Effective mass along ∇z from the ground state's density, in a tetragonal lattice with space group P4/m

In the infinite continuum, H = −∇² + (∇²√ρ)/√ρ has ground state √ρ, where

ρ = 1 + 0.2 C₁ + 0.25 C₂
C₁ = cos x cos z + cos y cos z
C₂ = cos(2x + y) + cos(x − 2y)

The coordinates are the phases of the reciprocal basis vectors, in which ∇² = ∂x² + ∂y² + 0.75∂z². For small k along ∇z the lowest band is φ|k|². Bound φ = m/m*, which is also a mean-field condensate's superfluid fraction at this density.

Bounds are rounded outwards (lower ones down, upper ones up). Percentages come from the printed numbers.

For periodic u, the state √ρ exp(iκ(z + u)) has energy κ²J, where J = ⟨ρ|∇(z + u)|²⟩ is a mean over the cell. The best u is exact to order κ², so φ = min J/0.75. Term by term, 0.1 ≤ ρ ≤ 1.9, so φ ≥ 0.1. By Cauchy–Schwarz, any conserved current also gives a lower bound. A uniform one gives φ ≥ 1/⟨1/ρ⟩ ≥ 0.89, and straight streamlines (Leggett) the mean of each line's harmonic mean, φ ≥ 0.97. At fixed z, ρ averages to 1, so no u(z) improves on φ ≤ 1.

Any u has a residual r = ∇·ρ∇(z + u), and correcting it would lower J by exactly ⟨r (−∇·ρ∇)⁻¹ r⟩. Replacing ρ there by its extremes puts the minimum between J − R/0.1 and J − R/1.9, where R = ⟨r (−∇²)⁻¹ r⟩. These eight waves are needed, with −∇²f = tf:

wave | t | mean square
f₁ = cos x sin z + cos y sin z | 1.75 | 1/2
f₂ = cos x cos y sin z | 2.75 | 1/8
f₃ = sin 2z | 3 | 1/2
f₄ = cos 2x sin z + cos 2y sin z | 4.75 | 1/2
f₅ = cos x cos y sin 2z | 5 | 1/8
f₆ = cos 2x sin 2z + cos 2y sin 2z | 7 | 1/2
f₇ = cos 2x cos 2y sin z | 8.75 | 1/8
f₈ = cos(3x + y) sin z + cos(x − 3y) sin z | 10.75 | 1/2

∇z·∇C₁ = −0.75 f₁ and ∇z·∇C₂ = 0. So u = 0 has r = −0.15 f₁ and R = 0.15²×(1/2)/1.75 ≈ 0.006429, giving 0.9142 ≤ φ ≤ 0.9955, which gains nothing from below. Next vary u in f₁.

−∇·(C₁∇f₁) = (3/4) f₃ + (5/2) f₅ + (7/8) f₆
−∇·(C₂∇f₁) = −(1/4) f₂ + (3/8) f₄ + (11/4) f₇ + (15/8) f₈

With coefficient c₁, J = 0.75 + 0.15 c₁ + 0.875 c₁². Near its minimum, u = −0.086 f₁ has J ≈ 0.74357 and
r = 0.0005 f₁ − 0.005375 f₂ + 0.0129 f₃ + 0.0080625 f₄ + 0.043 f₅ + 0.01505 f₆ + 0.059125 f₇ + 0.0403125 f₈.
Then R ≈ 0.000224 (its largest parts being 34% from f₈, 22% from f₇ and 21% from f₅), so 0.9884 ≤ φ ≤ 0.9913. The best u has the symmetry of ∇z·∇ρ, and all such waves up to a cutoff give:

symmetrized waves in u | J/0.75 ≤ | φ ≥ | φ ≤ | width/(1 − φ) | time
2 with t ≤ 1.75 | 0.9915 | 0.9884 | 0.9913 | 33% | 0.8 ms
5 with t ≤ 4 | 0.9914 | 0.9887 | 0.9913 | 29% | 0.6 ms
11 with t ≤ 7 | 0.9913 | 0.9895 | 0.9913 | 20% | 9 ms
25 with t ≤ 12 | 0.99111 | 0.99094 | 0.99110 | 1.8% | 0.9 ms
57 with t ≤ 21 | 0.991091 | 0.991041 | 0.991089 | 0.54% | 1 ms
130 with t ≤ 37 | 0.9910845 | 0.9910794 | 0.9910843 | 0.055% | 10 ms
286 with t ≤ 63.75 | 0.99108372 | 0.99108291 | 0.99108368 | 0.0086% | 12 ms
439 with t ≤ 84 | 0.99108361 | 0.99108337 | 0.99108360 | 0.0026% | 28 ms

So 1.00899661 ≤ m*/m ≤ 1.00899686. Second order in ρ − 1 gives 1 − 0.006429/0.75, which is provably too high, by about 3.9% of 1 − φ. Along ∇x, φ lies in [0.96068, 0.96076], so that direction is heavier.

Changing the modulation gives:

ρ | second order | certified φ
1 + 0.1 C₁ + 0.125 C₂ | 0.99786 | [0.99783, 0.99784]
1 + 0.25 C₂ | 1 | 1
1 + 0.2 C₁ | 0.99143 | [0.99130, 0.99131]